Temple's bound with a proved gap for a C₇H₇ radical with one triangle in the Hubbard model

The molecule is C₇H₇, with the SMILES [CH2]C(C=C)=C1C=C1. Its seven carbons, numbered in that order, have one π orbital each, and the seven bonds are 1–2–3–4, 5–6–7, 2–5 and 5–7. The Hamiltonian is H = −t Σ hᵢⱼ + U Σ nᵢ↑nᵢ↓, where hᵢⱼ = Σσ (c†ᵢσ cⱼσ + h.c.) hops along a bond. Here t = 1 and U = 1, so energies are in units of t.

With seven π electrons and total spin 1/2, this finite lattice model has 784 multiplets, with energies E₀ ≤ E₁ ≤ …. We bound E₀ from both sides, using only products of the Hamiltonian with vectors.

Bounds are rounded outwards: lower ones (including Temple's ρ) down, and upper ones (the mean energies) up. Differences and percentages come from the printed numbers.

Temple's inequality says that a state with mean energy m and variance σ² gives E₀ ≥ m − σ²/(ρ − m), provided that m < ρ ≤ E₁. It follows from ⟨(H − E₀)(H − ρ)⟩ ≥ 0. A Ritz value for E₁ is an upper bound, so it can't serve as ρ. But the repulsion is positive, so no level Eⱼ falls as U grows, and at U = 0 all are known. The Hückel levels are −2.2970, −1.4933, −0.6400, 0.4631, 1 (twice) and 1.9672. Listing their occupations from the lowest up, the free doublets begin:

level | occupations | energy
E₀ | 2221 | −8.3975
E₁–E₂ | 22201, 222001 | −7.8606
E₃ | 2212 | −7.2944
E₄ | 2220001 | −6.8934
E₅–E₈ | 22111, 221101 | −6.7575
E₉ | 2122 | −6.4411
E₁₀–E₁₃ | 221011, 22102, 221002 | −6.2206

The free E₁ gives ρ = −7.861, but at U = 1 the best trial state has m = −6.771467, which is above it. So start from E₁₀ ≥ −6.221 and raise U in steps, with the start and the steps planned from the numerical low spectrum up to the final U. Eⱼ ≥ x means that at most j levels lie below x, so finding i of them in a window under x leaves at most j − i below the window, there and at all larger U. Residuals verify each value to 10⁻⁴ (0.01 s in all, without the planning).

U | known | eigenvalues found below that | conclusion
0.1 | E₁₀ ≥ −6.221 | −6.2517 | E₉ ≥ −6.252
0.25 | E₉ ≥ −6.252 | −6.2863, −6.2985, −6.3395, −6.3916, −6.4560 | E₄ ≥ −6.457
0.45 | E₄ ≥ −6.457 | −6.5271 | E₃ ≥ −6.528
0.8 | E₃ ≥ −6.528 | −6.5314, −6.6261 | E₁ ≥ −6.627

So ρ = −6.627 is valid at U = 1, whereas such a chain from E₅ or E₉ is estimated to end near −6.99 or −6.84. The trial states are Lanczos vectors grown from the free ground doublet, which has Σ⟨nᵢ↑nᵢ↓⟩ = 0.390 + 0.314 + 0.265 + 0.337 + 0.174 + 2×0.139 = 1.758, and so m ≈ −8.3975 + 1×1.758. The tridiagonal matrix begins with −6.64, −1.38, −1.23, 0.95, 1.16 on its diagonal and 0.74, 2.05, 3.26, 4.10 beside it. Lehmann's bound is Temple's for the vector of the same Krylov space that makes it highest. Widths are shares of the 0.132 that m gains in all.

Lanczos steps | m ≥ E₀ | σ² | ρ − m | Temple | width | Lehmann | width
0 | −6.63905 | 0.542 | 0.01205 | −51.7 | 34137% | −51.7 | 34137%
1 | −6.740 | 0.0777 | 0.113 | −7.43 | 523% | −7.35 | 462%
2 | −6.756 | 0.0362 | 0.129 | −7.04 | 215% | −6.95 | 147%
3 | −6.7630 | 0.0201 | 0.1360 | −6.92 | 119% | −6.843 | 61%
4 | −6.767 | 0.01077 | 0.140 | −6.844 | 58% | −6.805 | 29%
6 | −6.770 | 0.00356 | 0.143 | −6.795 | 19% | −6.781 | 8.3%
8 | −6.77104 | 0.00109 | 0.14404 | −6.7787 | 5.8% | −6.7742 | 2.4%
10 | −6.77138 | 0.000311 | 0.14438 | −6.7736 | 1.7% | −6.77233 | 0.72%
12 | −6.77145 | 0.000057 | 0.14445 | −6.77185 | 0.30% | −6.77166 | 0.16%
15 | −6.771467 | 0.0000028 | 0.144467 | −6.771487 | 0.015% | −6.771480 | 0.0098%

Taking E₀ ≈ −6.771467, after three steps the upper bound is off by 0.0085 and Temple's by 0.15. The inequality allows the admixed states to sit at ρ, 0.144 above E₀, while their typical excitation energy σ²/(m − E₀) is 0.0201/0.0085 ≈ 2.4. The numerical E₁ ≈ −6.349 in place of ρ would narrow Temple's last bracket by a factor of 2.92. Temple's last bound is −6.771487, and Lehmann's best gives −6.771480 ≤ E₀ ≤ −6.771467. This doublet is nondegenerate, with the next at least 0.144467 higher.